Two charged anyons with statistics parameter 3/4 in a trap, between two solvable couplings

Two anyons in a plane gain the phase exp(iπα), α = 3/4, on exchange, and their wavefunction vanishes at contact. They have H = ½(p₁² + p₂² + r₁² + r₂²) + V in oscillator units, with V = 7/r at distance r. E is the lowest level with relative angular momentum −2 + α and an unexcited centre of mass.

Bounds are rounded outwards (lower ones down, upper ones up), and λ's fraction of the way between the solvable couplings is rounded down. Relative errors come from the printed numbers.

Write the state as f(r) times the free r^(5/4) exp(−r²/4). On f, H = 13/4 + K + V, and means ⟨…⟩ have the weight r^(7/2) exp(−r²/2). Here Krᵏ = k rᵏ − k(k + 5/2) rᵏ⁻². With V = λ/r and ε = E − 13/4, f = Σcₖrᵏ needs k(k + 5/2)cₖ = λcₖ₋₁ + (k − 2 − ε)cₖ₋₂, with c₀ = 1.

To end at degree 3 the series needs ε = 3, and then c₁ = (2/7)λ, c₂ = −1/3 + (2/63)λ², c₃ = −(38/693)λ + (4/2079)λ³ and c₄ = 1/78 − (10/3003)λ² + (2/27027)λ⁴. The largest zero of c₄, λ² = 45/2 + √333, λ ≈ 6.38344, gives the nodeless ground state f ≈ 1 + 1.824r + 0.9603r² + 0.1504r³.

To end at degree 4 the series needs ε = 4, and then c₁ = (2/7)λ, c₂ = −4/9 + (2/63)λ², c₃ = −(164/2079)λ + (4/2079)λ³, c₄ = 4/117 − (148/27027)λ² + (2/27027)λ⁴ and c₅ = (6112/2027025)λ − (16/81081)λ³ + (4/2027025)λ⁵. The largest zero of c₅, λ² = 50 + √972, λ ≈ 9.00982, gives likewise f ≈ 1 + 2.574r + 2.133r² + 0.6965r³ + 0.07730r⁴.

ε(λ) is concave, being a minimum of linear functions, and λ = 7 lies at least 0.23475 of the way from 6.38344 to 9.00982, so ε ≥ 3 + 0.23475 ≥ 3.2347. The two exact states, used as trial states, give the tangents 3 + 0.61656 × 0.39887 ≤ 3.2460 and 4 − 2.00982 × 0.36452 ≤ 3.2674, whose slopes are their means of 1/r. The chord can be rescaled. Give the first problem 0.77 of the relative kinetic energy and 0.748 of the trap, and the second the rest. They use 6.38344(0.77³ × 0.748)^¼ + 9.00982(0.23³ × 0.252)^¼ ≈ 6.9999 of λ, so ε ≥ (21/4)√(0.77 × 0.748) + (25/4)√(0.23 × 0.252) − 9/4 ≥ 3.2390.

At λ = 7 itself, take ε = 3.225, the best from a scan, and stop at degree 4, working with exact coefficients and rounding only for display:
f ≈ 1 + 2r + 1.1972r² + 0.23822r³ + 0.0077274r⁴
(K + V − 3.225)f ≈ 0.0004930r³ + 0.005989r⁴.
Both are positive, so Barta gives ε ≥ 3.225.
With 3.316 and degree 3:
f ≈ 1 + 2r + 1.1871r² + 0.22290r³
(K + V − 3.316)f ≈ −0.001969r² − 0.07044r³.
Their signs differ everywhere, so the mean energy is lower and ε ≤ 3.316.

⟨Krᵏ⟩ = 0 and ⟨r⟩ = μ = √2 Γ(11/4)/Γ(9/4) ≈ 2.007553 give ⟨r²⟩ = 9/2, ⟨r³⟩ = (11/2)μ, ⟨r⁴⟩ = 117/4, ⟨r⁵⟩ = (165/4)μ, ⟨r⁶⟩ = 1989/8, ⟨r⁷⟩ = (3135/8)μ and ⟨r⁸⟩ = 41769/16. So Barta's unrounded f has ⟨f²⟩ ≈ 237.75, mean 3.225 + 0.01812059 and variance 8.525×10⁻⁵. The series ends at degree 5 with one change of sign at λ ≈ 6.839, where the second level is therefore at least 5, and it rises with λ, so Temple subtracts 8.525×10⁻⁵/(5 − 3.24312059).

Against the estimate ε ≈ 3.24307372 from 14 powers:
method | ε | relative error
chord | ≥ 3.2347 | 0.26%
rescaled chord | ≥ 3.2390 | 0.13%
series of degree 4 | ≥ 3.225 | 0.56%
Temple | ≥ 3.2430720 | 5.3×10⁻⁵%
better tangent | ≤ 3.2460 | 0.090%
series of degree 3 | ≤ 3.316 | 2.2%
mean of Barta's f | ≤ 3.243121 | 0.0015%
Hence 6.4930720 ≤ E ≤ 6.493121.